Delsarte–Yudin bounds for 40 particles on the sphere S² with the soft-core repulsion 1/(1 + r⁶)

N = 40 classical particles lie on the unit sphere in ℝ³, and r is the chord between two. The energy E sums 1/(1 + r⁶) over all 780 pairs, and E₀ is its minimum. Particles may coincide.

Bounds are rounded outwards (lower ones down, upper ones up). Gaps and the slack on the trial come from the printed bounds, and shares of the slack are rounded so that they add up.

Write 1/(1 + r⁶) as f(t), with t = x·y = 1 − r²/2. The zonal polynomials of S² are P₁ = t, P₂ = (3t² − 1)/2, P₃ = (5t³ − 3t)/2, P₄ = (35t⁴ − 30t² + 3)/8, P₅ = (63t⁵ − 70t³ + 15t)/8, … By the addition theorem, each structure factor S_k = 1 + (1/20) Σ_pairs P_k(t) is a sum of squares. For h = Σ c_k P_k,
E = 800 c₀ − 20 h(1) + Σ_pairs (f − h) + 20 Σ_(k≥1) c_k S_k,
so E₀ ≥ 800 c₀ − 20 h(1) if h ≤ f and c₁, c₂, … ≥ 0. Numerically f = 0.295 + 0.524 P₁ + 0.325 P₂ + 0.0434 P₃ − 0.0980 P₄ − 0.0946 P₅ − 0.0353 P₆ + … The negative P₄ term rules out h = f.

Linear programs find h, and interval arithmetic proves h ≤ f. The dual optimum (uncertified) gives a particle w partners at each contact point t, and its first negative S_k shows the least degree worth trying next.
degree | t (w) with w ≥ 0.01 | f(t) | lower bound | next S_k ≤ −0.002 (k ≤ 30) | seconds
1 | −0.026 (39) | 0.104 | 80.9 | S₂ = −18 | 0.05
2 | −1 (9.3), 0.251 (28.5), 1 (1.2) | 0.015, 0.229, 1 | 157.3 | S₃ = −17 | 0.04
3 | −0.885 (8.9), 0.069 (24.8), 1 (5.2) | 0.018, 0.134, 1 | 174.00 | S₆ = −3.6 | 0.04
6 | −1 (3.2), −0.827 (5.4), 0.057 (25), 1 (5.3) | 0.015, 0.02, 0.13, 1 | 174.154 | S₁₁ = −2.2 | 0.05
11 | −0.988 (3.9), −0.816 (4.7), 0.055 (25.1), 1 (5.3) | 0.016, 0.02, 0.129, 1 | 174.159 | – | 0.06

The best of 300 descents puts the particles on 6 sites, to within r = 0.02: 4 sites holding 7 and 2 sites holding 6. Pairs of sites lie at t = −0.999 (×3), −0.034 (×1), −0.017 (×4), −3×10⁻⁵ (×2), 0.018 (×4), 0.034 (×1). Its S_k start 0.014, 0.024, 0.14, 23, 0.055, 5.0. Its verified energy gives 174.159 ≤ E₀ ≤ 175.130. Random positions average 229.74, so the correlation energy (the amount that the upper bound saves) is 54.61. Relative to the correlation energy, the gap is 173% at degree 1, 33% at 2, 2.1% at 3, 1.8% at 6 and 1.8% at 11.

A short certificate is exactly
h = 0.24266 + 0.4197 P₁ + 0.2626 P₂ + 0.0726 P₃ + 0.0024 P₆,
with h ≤ f proved on 19 subintervals. It has h(1) = 0.99996 against f(1) = 1, so E₀ ≥ 174.12. Its slack on the trial is 1.01. From unrounded values, the S_k supply 69.5% of that, including S₁ (11.9%), S₂ (12.8%), S₃ (21.0%) and S₆ (23.8%). The table shares out the rest, assigning the trial's pairs to the nearest local minimum of f − h.
t | P₁, P₂, P₃, P₆ | f | h | pairs | share of slack
−1 | −1, 1, −1, 1 | 0.01538 | 0.01536 | 133 | 0.4%
−0.831 | −0.831, 0.536, −0.188, −0.415 | 0.01996 | 0.01995 | 0 | 0%
0.057 | 0.057, −0.495, −0.085, −0.291 | 0.12973 | 0.12969 | 533 | 29.7%
1 | 1, 1, 1, 1 | 1.00000 | 0.99996 | 114 | 0.4%

The same h gives E₀ ≥ 0.12133N² − 0.49998N for every N.
N | lower | trial's sites × occupancy | upper
38 | 156.201 | 2×7 + 4×6 | 157.161
39 | 165.04 | 3×7 + 3×6 | 166.08
40 | 174.12 | 4×7 + 2×6 | 175.130
41 | 183.456 | 5×7 + 1×6 | 184.305
42 | 193.02 | 1×8 + 4×7 + 1×6 | 194.35

Must particles come close? If all pairs have r ≥ r₀, h ≤ f is only needed there, and degree 30 gives E ≥ 174.196 for r₀ = 0.02, E ≥ 174.387 for r₀ = 0.05 and E ≥ 175.490 for r₀ = 0.1. The last exceeds the upper bound, so every ground state has a pair with r < 0.1.